Rydberg blockade on a 10-site patch of the square lattice, at detuning Δ = 4

10 atoms sit on a square grid of spacing 1 (dots are empty):
  .  1  .
  2  3  4
  5  6  7
  8  9 10
A radius of 1.2 blockades 13 pairs: 1–3, 2–3, 2–5, 3–4, 3–6, 4–7, 5–6, 5–8, 6–7, 6–9, 7–10, 8–9, 9–10. No such pair may be doubly excited. In units of half the Rabi frequency, H = −Σ σˣᵢ − Δk on the allowed configurations, where k counts excited atoms and Δ = 4. Bound the lowest energy E₀.

Bounds, including those on Hψ/ψ, ⟨k⟩ and the cliques' levels, are rounded outwards (lower ones down, upper ones up). Widths come from the printed bounds.

Keeping the blockade only inside the cliques {1,3}, {2,5}, {4,7}, {6}, {8,9}, {10} enlarges the space, which can only lower the energy. Each clique is then a superatom whose drive grows as √size, with lowest level −(4 + √(16 + 4×2))/2 > −4.45 and −(4 + √(16 + 4×1))/2 > −4.237, so E₀ ≥ −4×4.45 − 2×4.237 = −26.274.

Off-diagonal elements are ≤ 0, so E₀ ≥ min Hψ/ψ for any ψ > 0 (Barta). The N(k) configurations with k excitations leave at most F(k) atoms free to be excited. Take ψ = 2.6ᵏ. Then Hψ/ψ (last column) is lowest for an excited set that leaves the most free:
k | N | such a set | its free atoms | F | −k/2.6 − 4k − 2.6F ≥
0 | 1 | {} | {1…10} | 10 | −26
1 | 10 | {1} | {2,4…10} | 8 | −25.19
2 | 32 | {1,2} | {4,6…10} | 6 | −24.37
3 | 41 | {1,2,4} | {6,8,9,10} | 4 | −23.56
4 | 22 | {1,2,4,6} | {8,10} | 2 | −22.74
5 | 6 | {1,2,4,6,8} | {10} | 1 | −24.53
6 | 1 | {1,2,4,6,8,10} | {} | 0 | −26.31
So this ψ gives E₀ ≥ −26.31. From above, ψ = 4.9ᵏ weights the rows by N×24.01ᵏ, mostly k = 4 (3.0%), k = 5 (19.4%) and k = 6 (77.5%). The unrounded weights give ⟨k⟩ ≥ 5.740, so E₀ ≤ −(4 + 2/4.9)⟨k⟩ ≤ −25.30.

Now let ψ be any function of k. Barta gives E₀ ≥ −25.43 if every ratio r(k) = ψ(k+1)/ψ(k) has F(k)r(k) ≤ 25.43 − 4k − k/r(k−1). Rounding each down:
  r(0) = 25.43/10 → 2.543
  r(1) = (25.43 − 4 − 1/2.543)/8 → 2.629
  r(2) = (25.43 − 8 − 2/2.629)/6 → 2.778
  r(3) = (25.43 − 12 − 3/2.778)/4 → 3.087
  r(4) = (25.43 − 16 − 4/3.087)/2 → 4.067
  r(5) = (25.43 − 20 − 5/4.067)/1 → 4.2
and finally 25.43 − 24 − 6/4.2 ≈ 0.0014 ≥ 0. This is a tridiagonal eigenproblem with squared off-diagonals (k+1)F(k) = 10, 16, 18, 16, 10, 6. Rayleigh's upper bound replaces F(k) by its mean (k+1)N(k+1)/N(k), giving 10, 2²×32/10 ≈ 12.8, 3²×41/32 ≈ 11.5, 4²×22/41 ≈ 8.59, 5²×6/22 ≈ 6.82, 6²×1/6 ≈ 6.00.

Or each excited atom brings its own factor:
atoms | neighbours | factor | true occupation ≈
1 | 1: {3} | 3.97 | 0.95
2, 4 | 2: {3,5} | 3.97 | 0.95
8, 10 | 8: {5,9} | 3.97 | 0.95
5, 7 | 5: {2,6,8} | 0.42 | <0.0001
9 | 9: {6,8,10} | 0.42 | <0.0001
3 | 3: {1,2,4,6} | 0.42 | <0.0001
6 | 6: {3,5,7,9} | 3.97 | 0.95
Of the 113 configurations, none is worse than the first of these three:
  {3,5,7,9} excited, none free: −16 − 4/0.42 ≥ −25.524
  {1,2,4,6,8,10} excited, none free: −24 − 6/3.97 ≥ −25.512
  none excited, all free: −6×3.97 − 4×0.42 ≥ −25.500
So E₀ ≥ −25.524, against −26.31 with one factor.

Barta's and Rayleigh's bounds, each optimized separately, with parameters counted after symmetry and widths relative to the 1.416459 that driving provably gains below −24:
  ψ(k), from the two tridiagonal eigenvalues (6 parameters): [−25.4289, −25.3232], 7.5%
  a factor per excited atom (7 parameters): [−25.5108, −25.4164], 6.7%
  × a function of k (12 parameters): [−25.41746, −25.41645], 0.071%
  × a factor per free atom (18 parameters): [−25.41658, −25.41645], 0.0092%
  × pair factors at distance 2 in the blockade graph (27 parameters): [−25.416468, −25.416459], <0.001%
  eigenvector (all 113 configurations): [−25.416460, −25.416459]

Eigenvectors also give E₀ ≥ −24.0001 at Δ = 3.75 and −26.8413 at 4.25. By concavity in Δ, the ground state's ⟨k⟩ lies between 4(25.416459 − 24.0001) = 5.665436 and 4(26.8413 − 25.416459) = 5.699364. So a measurement finds the one maximum independent set with probability ≥ ⟨k⟩ − 5 ≥ 0.665436 (numerically 0.72).